Consistent marginals for a spin-½ chain of period two with XZZ, YYX and ZX terms

Each cell n ∈ ℤ has two spins ½, with Pauli matrices (Xₙ, Yₙ, Zₙ) and (X′ₙ, Y′ₙ, Z′ₙ), and

H = Σₙ [−X′ₙZₙ₊₁Z′ₙ₊₁ − Y′ₙYₙ₊₁X′ₙ₊₁ + 1.5 ZₙX′ₙ].

Bound the ground-state energy per cell, e, by requiring a cluster's density matrix to look translation invariant.

Gaps and percentages come from the printed, rounded numbers, unless stated otherwise.

On the consecutive sites 1, 1′, 2, 2′, 3, 3′ (written 1…3′), sharing each term equally among its copies gives

K = −(1/2) (X′₁Z₂Z′₂ + X′₂Z₃Z′₃ + Y′₁Y₂X′₂ + Y′₂Y₃X′₃) + (1/2) (Z₁X′₁ + Z₂X′₂ + Z₃X′₃),

whose translates add up to H. The lowest of the 64 levels of K is −2.0520. So e ≥ −2.052 (bounds are verified and rounded outwards). Averaged over translations, the true state has the same reduced density matrix (marginal) on sites 1…2′ and on 2…3′, and minimizing ⟨K⟩ under that condition raises the bound to −1.919. To see what matters, each row below requires one more operator to have the same mean on all its copies in the cluster. Each was picked for its gain and simplicity, from up to 13 tried at that step. Any last rows that gained almost nothing are left out.

operator | copies' means in the previous optimal density matrix | e ≥ | part of the full gain so far
ZₙX′ₙ | −0.92, −0.69, −0.74 | −1.972 | 60%
X′ₙZₙ₊₁Z′ₙ₊₁ | 0.36, 0.56 | −1.936 | 87%

The multipliers of these conditions add terms that cancel between translates. Rounded, they give the certificate

K′ = −X′₁Z₂Z′₂ − 0.5 Y′₁Y₂X′₂ − 0.5 Y′₂Y₃X′₃ + 1.5 Z₂X′₂.

The cluster also holds site 1, which this operator leaves free but the sectors count. The lowest of the 64 levels of K′ is −√15/2 ≈ −1.9365. So e ≥ −1.9365. The last row's −1.936 uses the multipliers before rounding, and the full −1.919 uses all the conditions, in separate certificates.

On sites 1′…4′, equal shares give −1.95251, and equal marginals on 1′…3′ and on 2′…4′ give −1.9052.

operator | copies' means in the previous optimal density matrix | e ≥ | part of the full gain so far | lost if only this row is dropped (from unrounded values)
Y′ₙYₙ₊₁X′ₙ₊₁ | 0.48, 0.25, 0.26 | −1.9368 | 33% | 30%
X′ₙZₙ₊₁Z′ₙ₊₁ | 0.45, 0.39, 0.48 | −1.93521 | 37% | 38%
ZₙX′ₙ | −0.782, −0.777, −0.838 | −1.9176 | 74% | 37%

Rounded, the multipliers of these conditions give

K″ = −0.5 X′₁Z₂Z′₂ − 0.5 X′₂Z₃Z′₃ − 0.25 Y′₁Y₂X′₂ − 0.5 Y′₂Y₃X′₃ − 0.25 Y′₃Y₄X′₄ + 0.75 Z₂X′₂ + 0.75 Z₃X′₃.

The lowest of the 128 levels of K″ is −1.9176. So e ≥ −1.9176. The full −1.9052 uses all the conditions, in a separate certificate.

Matrix-product states of bond dimension χ give e ≤ −1.8962 (χ = 2), −1.9003 (χ = 4) and −1.9004 (χ = 8 to 32). The best product state found has −1.7425, so the correlation energy is about 0.1579. The table's three lower bounds impose no condition, equal means for the terms of H, and equal marginals. The gap from the third to −1.9004 is given relative to the correlation energy.

best cluster tried of each length | states | no condition | terms of H | marginals | gap | time
1′, 2, 2′ | 8 | −2.062 | −2.062 | −2.062 | 102% | 0.01 s
1…2′ | 16 | −2.237 | −2.062 | −2.062 | 102% | 0.01 s
1′…3′ | 32 | −1.979 | −1.9351 | −1.9351 | 22% | 0.02 s
1…3′ | 64 | −2.052 | −1.9351 | −1.919 | 12% | 0.04 s
1′…4′ | 128 | −1.95251 | −1.9176 | −1.9052 | 3.0% | 0.2 s
1…4′ | 256 | −2.004 | −1.9176 | −1.9040 | 2.3% | 2 s

Hence −1.9040 ≤ e ≤ −1.9004. The lower bound comes from the marginals on sites 1…4′, by a separate certificate that is not printed. On sites 1…4′, operators outside H close 79% of the gap left at −1.9176.

uncertified mean | optimum on 6 spins | on 8 | trial state
X′ₙZₙ₊₁Z′ₙ₊₁ | 0.440 | 0.417 | 0.415
Y′ₙYₙ₊₁X′ₙ₊₁ | 0.287 | 0.266 | 0.257
ZₙX′ₙ | −0.794 | −0.814 | −0.819

With coefficient g on O = ZₙX′ₙ, equal marginals within sites 1′…4′ and freshly optimized trial states with χ ≤ 16 give:

g | e ≥ | e ≤ | product state | gap | ⟨O⟩ at the optimum | in the trial state
0.375 | −1.156 | −1.121 | −0.786 | 10% | −0.422 | −0.489
0.75 | −1.356 | −1.338 | −1.086 | 7.1% | −0.624 | −0.655
1.5 | −1.9052 | −1.9004 | −1.7425 | 3.0% | −0.812 | −0.819
2.25 | −2.5480 | −2.5462 | −2.4357 | 1.6% | −0.892 | −0.894
3 | −3.23342 | −3.23270 | −3.14880 | 0.86% | −0.932 | −0.932